Boundary terms in a cluster bound for the Hubbard model with correlated hopping on the hexagonal close-packed lattice at n = 1

Spin-½ electrons move on an infinite three-dimensional lattice with sites A and B in each cell. Each cell's bonds, with the far end's cell offset in brackets, are of two types:
  α: A–B, B–A(1,0,0), B–A(0,1,0), B–A(0,0,1), B–A(1,0,1), B–A(0,1,1)
  β: A–A(1,0,0), B–B(1,0,0), A–A(0,1,0), B–B(0,1,0), A–A(1,−1,0), B–B(1,−1,0)
Each site has twelve bonds.

  H = Σ_bonds [−t T_ij + κ(X_ij + X_ji)] + Σ_sites U d_i,

with T_ij = Σ_σ (c†_iσ c_jσ + h.c.), n_i = n_i↑ + n_i↓, d_i = n_i↑ n_i↓ and X_ij = Σ_σ (c†_iσ c_jσ + h.c.) n_i,−σ. Here t = 1, κ = 0.6 and U = 2. There is n = 1 electron per site, and e is the ground-state energy per site.

Take the cluster A010 B010 A100 A110, with sites numbered 1 to 4 in that order. Sites are named by position, so B100 is site B of cell (1,0,0). Which equalities between the means of equivalent operators raise its lower bound on e most, starting from equal weights?

Bounds are rounded outwards (lower ones down, upper ones up). Gaps and percentages come from the printed numbers.

Averaging a ground state over the lattice's symmetries keeps its energy and gives equivalent terms equal means. All sites are equivalent. So if a cluster operator h has the same total coefficient, for each type of term, as one cell of H − μ Σ n_i, then 2e − 2μ = ⟨h⟩, which is at least the lowest level λ of h over all sectors of particle number and Sᶻ. Each bound has its own best μ, and a cluster's means refer to a mixture of the lowest states of h with the right density. The cluster has the bonds α 12 24, β 13 14 34. Equal weights give
  h = −3(T_12 + T_24) − 2(T_13 + T_14 + T_34) + (d_1 + d_2 + d_3 + d_4) + 1.8(X_12 + X_21 + X_24 + X_42) + 1.2(X_13 + X_14 + X_31 + X_34 + X_41 + X_43) − μ[0.5(n_1 + n_2 + n_3 + n_4)],
and e ≥ −2.9738 at μ ≈ 2.98. The largest sector has 36 states. Some of the means that should agree are (uncertified)
  d_1 0.088, d_2 0.139, d_3 0.809;
  X_12 0.247, X_21 0.321;
  T_13 0.200, T_14 0.907;
  X_13 −0.157, X_14 0.176, X_31 0.055;
  n_1 0.729, n_2 0.783, n_3 1.760.

Upper bounds come from trial states. Uncorrelated sites, filled at random so as to minimize just the on-site terms, have energy 0. A Hartree–Fock state in a doubled cell (local spins up to 0.12, hardly any net spin, densities that differ by up to 0.83 on equivalent sites) gives e ≤ −0.5462. Separate rods holding 5/9 of the bonds, in matrix-product states of bond dimension 50, give e ≤ −0.4446. A gap is the distance from a lower bound to −0.5462, relative to the energy 0.5462 gained over the uncorrelated sites.

If operators F and G are equivalent in the lattice, a multiple of F − G may be added to h, and the best one forces ⟨F⟩ = ⟨G⟩. Below, operators are averaged over the permutations generated by (1 4). We write S_i for the spin at i, P_ij = c†_i↑ c†_i↓ c_j↓ c_j↑ + h.c. and Y_ij = Σ_σ (c†_iσ c_jσ + h.c.)(n_i,−σ − n_j,−σ)². For the five types of operator whose means disagree most, among simple ones on up to three orbitals, imposing just the most violated relation gives
  n_3 T_14 − n_1 T_34, with mean 1.552: e ≥ −2.8289;
  n_3 − n_1, with mean 1.031: e ≥ −2.7481;
  d_3 T_14 − d_1 T_34, with mean 0.830: e ≥ −2.7490;
  n_1 n_3 − n_1 n_4, with mean 0.768: e ≥ −2.8241;
  d_3 − d_1, with mean 0.721: e ≥ −2.7171.
Each step below makes such trials and keeps the best, reoptimizing all coefficients. An arrow is a translation, and ~ another symmetry.
step | F | G | their sites | ⟨F⟩, ⟨G⟩ before | both after | lower bound | its rise as a share of the starting gap
1 | d_3 | d_1 | A100 → A010 | 0.809, 0.088 | 0.279 | −2.7171 | 11%
2 | Y_13 | Y_14 | A010 A100 ~ A010 A110 | 0.642, 0.204 | 0.470 | −2.6678 | 2.0%
3 | S_1·S_3 | S_1·S_4 | A010 A100 ~ A010 A110 | −0.083, −0.154 | −0.109 | −2.6207 | 1.9%
4 | T_14 | T_13 | A010 A110 ~ A010 A100 | 0.550, 0.467 | 0.497 | −2.6158 | 0.2%
5 | n_1 T_34 | n_3 T_14 | A010 A100 A110 ~ A100 A010 A110 | 0.681, 0.639 | 0.665 | −2.6142 | 0.1%
6 | X_13 | X_14 | A010 A100 ~ A010 A110 | −0.009, −0.027 | −0.028 | −2.6130 | 0.05%
7 | P_14 | P_13 | A010 A110 ~ A010 A100 | 0.228, 0.206 | 0.235 | −2.6109 | 0.1%
8 | n_1 d_4 | n_3 d_1 | A010 A110 ~ A100 A010 | 0.212, 0.207 | 0.203 | −2.6097 | 0.05%
9 | n_3 | n_1 | A100 → A010 | 1.005, 0.998 | 0.999 | −2.6094 | 0.01%

At step 3 the largest mismatch, 0.081 between n_3 T_14 and n_1 T_34, would have gained 0.0017, against 0.0471 for the one kept. Steps 2, 3, 5, 7 and 8 bring in operators that h did not contain. Rounded to three decimals, the final certificate, at μ = 3.695, adds to h
  1.494(d_3 − d_1) + 0.781(Y_13 − Y_14) + 2.77(S_1·S_3 − S_1·S_4) + 0.35(T_14 − T_13) + 0.131(n_1 T_34 − n_3 T_14) + 0.465(X_13 − X_14) + 1.169(P_14 − P_13) + 1.118(n_1 d_4 − n_3 d_1) + 0.253(n_3 − n_1).
With 0, 1, 2, … electrons the lowest levels are about 0.00, −8.02, −12.608, −12.576, −12.609, −12.53, −12.609, −11.23, −10.78. The proved minimum gives e ≥ [−12.6091 + 3.695 × 2]/2 ≥ −2.6096. A separate certificate, not shown, has less rounded coefficients, and its own minimum over all particle numbers gives −2.6094.

Optimizing the weights of H's terms imposes 8 relations and gives −2.6652. Whole families, with S_ij = ½ c†_i σ c_j + h.c. (σ being the Pauli matrices) and R_kij = c†_k↑ c†_k↓ (c_i↓ c_j↑ + c_j↓ c_i↑) + h.c., add to that:
family | more relations | lower bound | share of that gap closed
+ S_i·S_j | 1 | −2.6172 | 2.3%
+ S_k·S_ij | 1 | −2.6253 | 1.9%
+ n_k S_i·S_j | 1 | −2.6408 | 1.2%
+ n_i d_j | 4 | −2.6520 | 0.6%
+ d_k S_i·S_j | 1 | −2.6525 | 0.6%
+ Y_ij | 1 | −2.6566 | 0.4%
+ d_i d_j | 1 | −2.6567 | 0.4%
+ n_i n_j | 1 | −2.6607 | 0.2%
+ R_kij | 1 | −2.6612 | 0.2%
+ d_k T_ij | 1 | −2.6629 | 0.1%
+ the families on up to two orbitals together | 10 | −2.6093 | 2.6%
+ the families on up to three orbitals together | 16 | −2.6093 | 2.6%
The first eight families' largest mismatches at the optimized weights are S_1·S_3 −0.081 against S_1·S_4 −0.147; S_3·S_14 −0.162 against S_1·S_34 −0.207; n_1 S_3·S_4 −0.076 against n_3 S_1·S_4 −0.142; n_1 d_4 0.234 against n_3 d_1 0.194; d_1 S_3·S_4 −0.038 against d_3 S_1·S_4 −0.056; Y_13 0.476 against Y_14 0.430; d_1 d_4 0.060 against d_1 d_3 0.033; n_1 n_4 0.891 against n_1 n_3 0.840.
The families P_ij, X_ij and n_k T_ij, with three relations in all, gain next to nothing alone and have no row. The last row took <0.1 s from a warm start, and the nine chosen relations reach 99.97% of its gain over their starting point.

The gap 2.0631 of the best bound splits among the terms of H by the difference of their uncertified means:
term | coefficient per site | mean in the bound | in the best trial state | part of the gap
d_i | 2 | 0.291 | 0.277 | −0.028
T_ij on α bonds | −3 | 0.494 | 0.393 | 0.303
X_ij on α bonds | 3.6 | −0.032 | 0.195 | 0.817
T_ij on β bonds | −3 | 0.494 | 0.325 | 0.507
X_ij on β bonds | 3.6 | −0.032 | 0.097 | 0.464

Result: −2.6093 ≤ e ≤ −0.5462, a gap of 378%. The lower bound comes from adding the families on up to two orbitals together, by a separate certificate that is not shown.